Particular solutions in a convex pentagon

The vertices are A(0, 0), B(7, 0), C(7, 1), D(3, 2) and E(0, 1), anticlockwise. Enclose the lowest eigenvalues of the continuum −∇² with hard walls.

Bounds are rounded outwards (lower ones down, upper ones up), and the relative error ε is rounded up.

In polar coordinates about a corner, with θ = 0 on the next side and continuous across the polygon, write [ν] = J_ν(1.87r) sin νθ. If ν is a multiple of 180°/angle, this vanishes on both adjacent sides. The sum u of the terms below solves −∇²u = 1.87²u exactly, and is fitted to be small on the walls. Every fit starts from an accurate finite-element estimate of the level.

corner | angle | terms | r, θ at (3.2, 1) | value there
A | 90° | −0.04[2] | 3.353, 17.4° | 0.0065
B | 90° | 0.04[2] | 3.929, 75.3° | −0.0051
C | 104.04° | 0.15[1.730] + 0.24[3.460] | 3.800, 14.0° | −0.0232
D | 147.53° | 1.97[1.220] + 0.81[3.660] | 1.020, 82.9° | 1.0229
E | 108.43° | −0.08[1.660] + 0.07[3.320] | 3.200, 90.0° | −0.0009

side | u at its midpoint, corner by corner | proved bound on its size along the side
AB | −0.025 + 0.016 + 0.019 = 0.010 | 0.024
BC | 0.0013 − 0.0171 + 0.0051 = −0.0107 | 0.017
CD | −0.0055 + 0.0061 + 0.0011 = 0.0017 | 0.012
DE | −0.0149 + 0.0041 + 0.0066 = −0.0042 | 0.014
EA | −0.001 + 0.007 + 0.004 = 0.010 | 0.024

On the disc of radius 0.9 about (3.2, 1), the angular mean of u is 1.000 J₀(1.87r), whose square integrates to 1.000²π×0.9²(J₀² + J₁²), with J₀ = 0.408 and J₁ = 0.577 at the rim. So ‖u‖ ≥ 1.12. Then ε = (wall maximum)√area/‖u‖ ≤ 0.024√10.5/1.12 ≤ 0.070, and Moler–Payne puts a level between 1.87²/(1 ± ε), in [3.26, 3.77]. It is λ₁, since finite elements prove λ₂ ≥ 5.01. Longer sums, with the wavenumber refitted, give:

terms | relative error ε | lower | upper | time
16 | 0.029 | 3.41 | 3.62 | 0.2 s
24 | 0.00099 | 3.5045 | 3.5115 | 0.3 s
32 | 0.00044 | 3.5064 | 3.5096 | 0.3 s
40 | 2.7×10⁻⁵ | 3.50788 | 3.50808 | 0.6 s
48 | 3.2×10⁻⁵ | 3.50786 | 3.50810 | 0.8 s

With one corner left out and all 32 terms placed at the others, ε is 0.070 without D (ν = 1.220), 0.0016 without E (ν = 1.660), 0.00044 without C (ν = 1.730), 0.00038 without A (ν = 2) and 0.00032 without B (ν = 2).

Higher levels are enclosed in the same way, and numbered by finite-element bounds on their neighbours.

level | the one before ≤ | the next ≥ | ε, 48 terms | enclosure
2 | 3.51 | 6.42 | 3.8×10⁻⁵ | 5.06730 to 5.06769
3 | 5.07 | 8.01 | 0.00015 | 6.5106 to 6.5127
4 | 6.52 | 9.82 | 0.0015 | 8.126 to 8.151